50 electrons in a three-dimensional parabolic dot

N = 50 electrons have H = Σ½(pᵢ² + rᵢ²) + ΣV(rᵢⱼ) on ℝ³, in oscillator units, with V = 0.25/r for each of 1225 pair distances r. This is Hooke's atom with ω = 16 in atomic units. E is the ground-state energy.

Bounds are rounded outwards (lower ones down, upper ones up). Gaps come from the printed numbers.

Filling shells gives 2 × 1.5 + 6 × 2.5 + 12 × 3.5 + 20 × 4.5 + 10 × 5.5 = 205 for V = 0, of which 203.5 is internal. Keeping fractions x of the internal kinetic energy and y of the trap leaves 203.5√(xy).

Tangent: convexity in r² gives 1/r ≥ 3/(2 × 3.25) − r²/(2 × 3.25³). Over 1225 pairs that uses 50 × 0.25/3.25³ = 0.364133 of the trap, so E ≥ 1.5 + 203.5√0.635867 + 459.375/3.25, at least 305.11.

Pairs: give them 0.05 of the kinetic energy and 0.4 of the trap, as 0.1p²/50 + 0.4r²/100 + 0.25/r each. Its levels are certified to be at least 0.1239 if even and 0.1244 if odd, and the Young diagram [2²⁵] allows the most even pairs, (1225 − 575)/2 = 325. So E ≥ 1.5 + 203.5√(0.95 × 0.6) + 325 × 0.1239 + 900 × 0.1244 ≥ 307.36. Giving them everything, as Hall and Post do, yields 257.12.

Onsager: centre a countercharge 50 on the centre of mass, ρ = 0, filling a ball of radius 3.1. Its potential is at least 75(1 − ρ²/28.83)/3.1, and its self-energy is 1500/3.1. Spreading each electron in a ball of radius 3.1/∛50 costs at most 0.9∛50/3.1. As field energy is positive, ΣV + 0.41959 × ½Σρᵢ² ≥ 0.25 × (725.806 − 53.478) up to rounding, so E ≥ 1.5 + 203.5√0.58041 + 168.082, at least 324.61.

From above, average the C(30, 10) determinants of least quanta at internal frequency Ω. By relative quanta q, with 1/r in units of √(Ω/2π):
q | pairs | ⟨1/r⟩ | product
0 | 259925/3712 | 2 | 140.046
1 | 162045/464 | 4/3 | 465.647
2 | 123765/928 | 7/6 | 155.595
3 | 41745/116 | 1 | 359.871
4 | 168215/1856 | 11/12 | 83.080
5 | 77805/464 | 5/6 | 139.736
6 | 25165/928 | 25/32 | 21.186
7 | 5985/232 | 35/48 | 18.811
8 | 4725/3712 | 133/192 | 0.882
The sum is 1384.854, so the energy is 1.5 + 101.75(Ω + 1/Ω) + 138.119√Ω, and Ω = 0.75 gives E ≤ 333.10.

Relative to the shift 333.10 − 205, the gaps are 22% for the tangent, 20% for pairs and 6.6% for Onsager, so 324.61 ≤ E ≤ 333.10.

For other N:
N | free | tangent point | tangent bound | radius | Onsager | Ω | upper
25 | 82.5 | 2.8 | 110.18 | 2.7 | 114.40 | 0.81 | 117.90
49 | 199.5 | 3.2 | 295.99 | 3.1 | 314.68 | 0.75 | 322.95
51 | 210.5 | 3.25 | 314.31 | 3.1 | 334.62 | 0.75 | 343.33
100 | 510 | 3.75 | 865.26 | 3.6 | 943.92 | 0.67 | 964.16